Ground-state bootstrap of a tetrahedron of double wells

On the whole of ℝ⁴, with ħ = 1, H = ½(p_x² + p_y² + p_z² + p_w²) + V and
  V = −0.5(x² + y² + z² + w²) + (x⁴ + y⁴ + z⁴ + w⁴) + (xw + xy + xz + yw + yz + zw).
Bound the ground energy E₀ on both sides.

Bounds, including derived ones, are rounded outwards (lower ones down, upper ones up). Widths, growth factors and percentages come from the printed numbers, and keep two significant digits.

Expanded, V = x⁴ + y⁴ + z⁴ + w⁴ − 0.5x² + xy + xz + xw − 0.5y² + yz + yw − 0.5z² + zw − 0.5w². The ground state is invariant under (x, y, z, w) → (−x, −y, −z, −w), (z, w) → (w, z), (y, z) → (z, y) and (x, y) → (y, x). The partial derivatives of V are
  V_x = 4x³ − x + y + z + w
  V_y = 4y³ + x − y + z + w
  V_z = 4z³ + x + y − z + w
  V_w = 4w³ + x + y + z − w
Stationarity, ⟨[H, O]⟩ = 0, gives
  O = xp_x: ⟨p_x²⟩ = 4⟨x⁴⟩ − ⟨x²⟩ + ⟨xy⟩ + ⟨xz⟩ + ⟨xw⟩
So E₀ = ⟨ε⟩, with ε = 3x⁴ + 3y⁴ + 3z⁴ + 3w⁴ − x² + 2xy + 2xz + 2xw − y² + 2yz + 2yw − z² + 2zw − w².

Every state has ⟨O†O⟩ ≥ 0, and the ground state also has ⟨O†[H, O]⟩ ≥ 0, as O cannot lower its energy. For O = ∂_x + W, with a polynomial W, these are ⟨P⟩ ≥ 0 and ⟨N⟩ ≥ 0, where
  P = xV_x + W² − W_x, N = ½V_xx − 2WV_x + 0.5|∇W|², and likewise in the other variables.

From below:
  O = ∂_x + x + 0.3y + 0.3z + 0.3w: P₁ = 4x⁴ + 1.6xy + 1.6xz + 1.6xw + 0.09y² + 0.18yz + 0.18yw + 0.09z² + 0.18zw + 0.09w² − 1
  O = ∂_y + 0.3x + y + 0.3z + 0.3w: P₂ = 4y⁴ + 0.09x² + 1.6xy + 0.18xz + 0.18xw + 1.6yz + 1.6yw + 0.09z² + 0.18zw + 0.09w² − 1
  O = ∂_z + 0.3x + 0.3y + z + 0.3w: P₃ = 4z⁴ + 0.09x² + 0.18xy + 1.6xz + 0.18xw + 0.09y² + 1.6yz + 0.18yw + 1.6zw + 0.09w² − 1
  O = ∂_w + 0.3x + 0.3y + 0.3z + w: P₄ = 4w⁴ + 0.09x² + 0.18xy + 0.18xz + 1.6xw + 0.09y² + 0.18yz + 1.6yw + 0.09z² + 1.6zw − 1
  ε − 0.5P₁ − 0.5P₂ − 0.5P₃ − 0.5P₄ = x⁴ + y⁴ + z⁴ + w⁴ − 1.135x² + 0.22xy + 0.22xz + 0.22xw − 1.135y² + 0.22yz + 0.22yw − 1.135z² + 0.22zw − 1.135w² + 2
This is 0.4 plus a sum of squares, whose exact Gram matrix has size 11.
Hence E₀ ≥ 0.4.

From above:
  O = ∂_x + 2.8x + 0.1y + 0.1z + 0.1w: N₅ = −22.4x⁴ − 0.8x³y − 0.8x³z − 0.8x³w + 11.6x² − 5.4xy − 5.4xz − 5.4xw − 0.2y² − 0.4yz − 0.4yw − 0.2z² − 0.4zw − 0.2w² + 3.435
  O = ∂_y + 0.1x + 2.8y + 0.1z + 0.1w: N₆ = −0.8xy³ − 22.4y⁴ − 0.8y³z − 0.8y³w − 0.2x² − 5.4xy − 0.4xz − 0.4xw + 11.6y² − 5.4yz − 5.4yw − 0.2z² − 0.4zw − 0.2w² + 3.435
  O = ∂_z + 0.1x + 0.1y + 2.8z + 0.1w: N₇ = −0.8xz³ − 0.8yz³ − 22.4z⁴ − 0.8z³w − 0.2x² − 0.4xy − 5.4xz − 0.4xw − 0.2y² − 5.4yz − 0.4yw + 11.6z² − 5.4zw − 0.2w² + 3.435
  O = ∂_w + 0.1x + 0.1y + 0.1z + 2.8w: N₈ = −0.8xw³ − 0.8yw³ − 0.8zw³ − 22.4w⁴ − 0.2x² − 0.4xy − 0.4xz − 5.4xw − 0.2y² − 0.4yz − 5.4yw − 0.2z² − 5.4zw + 11.6w² + 3.435
  −ε − 0.16N₅ − 0.16N₆ − 0.16N₇ − 0.16N₈ = 0.584x⁴ + 0.128x³y + 0.128x³z + 0.128x³w + 0.128xy³ + 0.128xz³ + 0.128xw³ + 0.584y⁴ + 0.128y³z + 0.128y³w + 0.128yz³ + 0.128yw³ + 0.584z⁴ + 0.128z³w + 0.128zw³ + 0.584w⁴ − 0.76x² − 0.144xy − 0.144xz − 0.144xw − 0.76y² − 0.144yz − 0.144yw − 0.76z² − 0.144zw − 0.76w² − 2.1984
This is −3.3 plus a sum of squares, whose exact Gram matrix has size 11.
Hence E₀ ≤ 3.3.

Give weight 1 to x, y, z and w and weight 2 to each momentum. Both conditions, for all O up to a total weight, and stationarity, for products of two such O, form a semidefinite program in the moments. Its least and greatest ⟨H⟩ bound E₀, and its duals are checked exactly. The width between the bounds is relative to the zero-point energy, E₀ − min V ≈ 2.90.

constraints | free moments | lower | upper | width | seconds
⟨V⟩ with position moments only | 7 | −1.0001 | none | — | 0.05
weight 2, without ⟨O†[H, O]⟩ ≥ 0 | 7 | 0.56 | none | — | 0.08
weight 2 (19 operators) | 7 | 0.56 | 3.23 | 0.92 | 0.1
weight 3 (55 operators) | 18 | 1.875 | 2.16 | 0.098 | 0.5
weight 4 (140 operators) | 40 | 1.89929 | 1.9074 | 0.0028 | 2
weight 5 (316 operators) | 83 | 1.8994993 | 1.899532 | 1.1×10⁻⁵ | 12
weight 6 (660 operators) | 161 | 1.89950091 | 1.89950120 | 1.0×10⁻⁷ | 170

Trial states give E₀ ≤ 2.06 (Hartree product) and E₀ ≤ 1.8995022 (20 oscillator states a variable). The bootstrap's upper bound passes the first at weight 4.

With constraints left out at weight 4, each bound's distance from the opposite end of the best interval, [1.89950091, 1.89950120], grows by the factor in brackets:

restriction | lower | upper
no product of two momenta | 1.8979 (×7.6) | 1.9088 (×1.2)
no O above weight 2 mixes variables | 1.8971 (×11) | 1.922 (×2.8)
⟨O†O⟩ only without momenta | 1.23 (×3200) | 2.43 (×67)
⟨O†[H, O]⟩ ≥ 0 only to weight 3, stationarity kept | 1.875 (×120) | 2.16 (×33)
⟨O†O⟩ only to weight 3 | 1.880 (×92) | 2.04 (×18)

The same constraints bound other means. The further columns are uncertified.

mean of | certified at weight 4 | a loose optimum at weight 2, without ⟨O†[H, O]⟩ ≥ 0 | Hartree product state
x² | [0.3539, 0.3574] | 0.61 | 0.33
xy | [−0.0486, −0.0473] | −0.13 | 0 within 10⁻⁴
x⁴ | [0.3239, 0.3263] | 0.38 | 0.28
p_x² | [0.7997, 0.8028] | 0.52 | 0.80

O = x + y − z − w − 0.09x³ + 0.02x²y + 0.03x²z + 0.03x²w + 0.02xy² − 0.01xyz − 0.01xyw − 0.03xz² + 0.01xzw − 0.03xw² − 0.09y³ + 0.03y²z + 0.03y²w − 0.03yz² + 0.01yzw − 0.03yw² + 0.09z³ − 0.02z²w − 0.02zw² + 0.09w³ has zero mean, ⟨O[H, O]⟩ ≤ 1.5966 and ⟨O²⟩ ≥ 1.302, so E₁ − E₀ ≤ 1.227 (diagonalization gives 1.209). The variance of x is at least 0.353, so the dipole sum rule makes its polarizability at least 4 × 0.353² ≥ 0.498. A Gaussian with variances 0.31, 0.31, 0.31 and 0.31 gives E₀ ≤ 2.147, above the best upper bound by 8.5% of the zero-point energy.